Seven electrons with spin and two valleys in a two-dimensional parabolic dot

N = 7 electrons with spin and two valleys have H = Σ½(pᵢ² + rᵢ²) + ΣV(rᵢⱼ) on ℝ², in oscillator units, with V = 0.5/r for each of 21 pair distances r. E is the ground-state energy.

Bounds are rounded outwards (lower ones down, upper ones up), and the constants in the Onsager bound in the safe direction. Gaps come from the printed numbers.

Filling shells gives 4 × 1 + 3 × 2 = 10 for V = 0, of which 9 is internal. Keeping fractions x of the internal kinetic energy and y of the trap leaves 9√(xy).

Tangent: convexity in r² gives 1/r ≥ 3/(2 × 2) − r²/(2 × 2³). Over 21 pairs that uses 7 × 0.5/2³ = 0.43750 of the trap, so E ≥ 1 + 9√0.56250 + 15.75/2, at least 15.62.

Pairs: give them 0.7 of the kinetic energy and 0.86 of the trap, as 1.4p²/7 + 0.86r²/14 + 0.5/r each. Its levels are certified to be at least 0.6549 if even and 0.7393 if odd, and the Young diagram [4,3] allows the most even pairs, (21 + 6)/2 = 13.5. So E ≥ 1 + 9√(0.3 × 0.14) + 13.5 × 0.6549 + 7.5 × 0.7393 ≥ 17.23. Giving them everything, as Hall and Post do, yields 17.30, which is better.

Onsager: centre a countercharge 7 on the centre of mass, ρ = 0, with surface density ∝ √(2.75² − ρ²). In the plane its potential is at least 5.25π(1 − ρ²/15.125)/2.75, and its self-energy is 14.7π/2.75. Spreading each electron on a sphere of radius 2.75/√21 costs at most √21/2.75. As field energy is positive, ΣV + 0.39654 × ½Σρᵢ² ≥ 0.5 × (25.189 − 11.665) up to rounding, so E ≥ 1 + 9√0.60346 + 6.762, at least 14.75.

From above, average the C(8, 3) determinants of least quanta at internal frequency Ω. By relative quanta q, with 1/r in units of √(πΩ/2):
q | pairs | ⟨1/r⟩ | product
0 | 321/28 | 1 | 11.464
1 | 60/7 | 1/2 | 4.286
2 | 27/28 | 1/2 | 0.482
The sum is 16.232, so the energy is 1 + 4.5(Ω + 1/Ω) + 10.172√Ω, and Ω = 0.64 gives E ≤ 19.05.

Relative to the shift 19.05 − 10, the gaps are 38% for the tangent, 19% for pairs and 48% for Onsager, so 17.30 ≤ E ≤ 19.05.

For other N:
N | free | tangent point | tangent bound | radius | Onsager | Ω | upper
3 | 3 | 1.6 | 3.99 | 2.55 | 3.50 | 0.68 | 4.71
6 | 8 | 1.9 | 12.17 | 2.7 | 11.31 | 0.65 | 14.81
8 | 12 | 2.05 | 19.29 | 2.8 | 18.46 | 0.63 | 23.63
14 | 26 | 2.35 | 47.00 | 3.15 | 47.76 | 0.58 | 58.76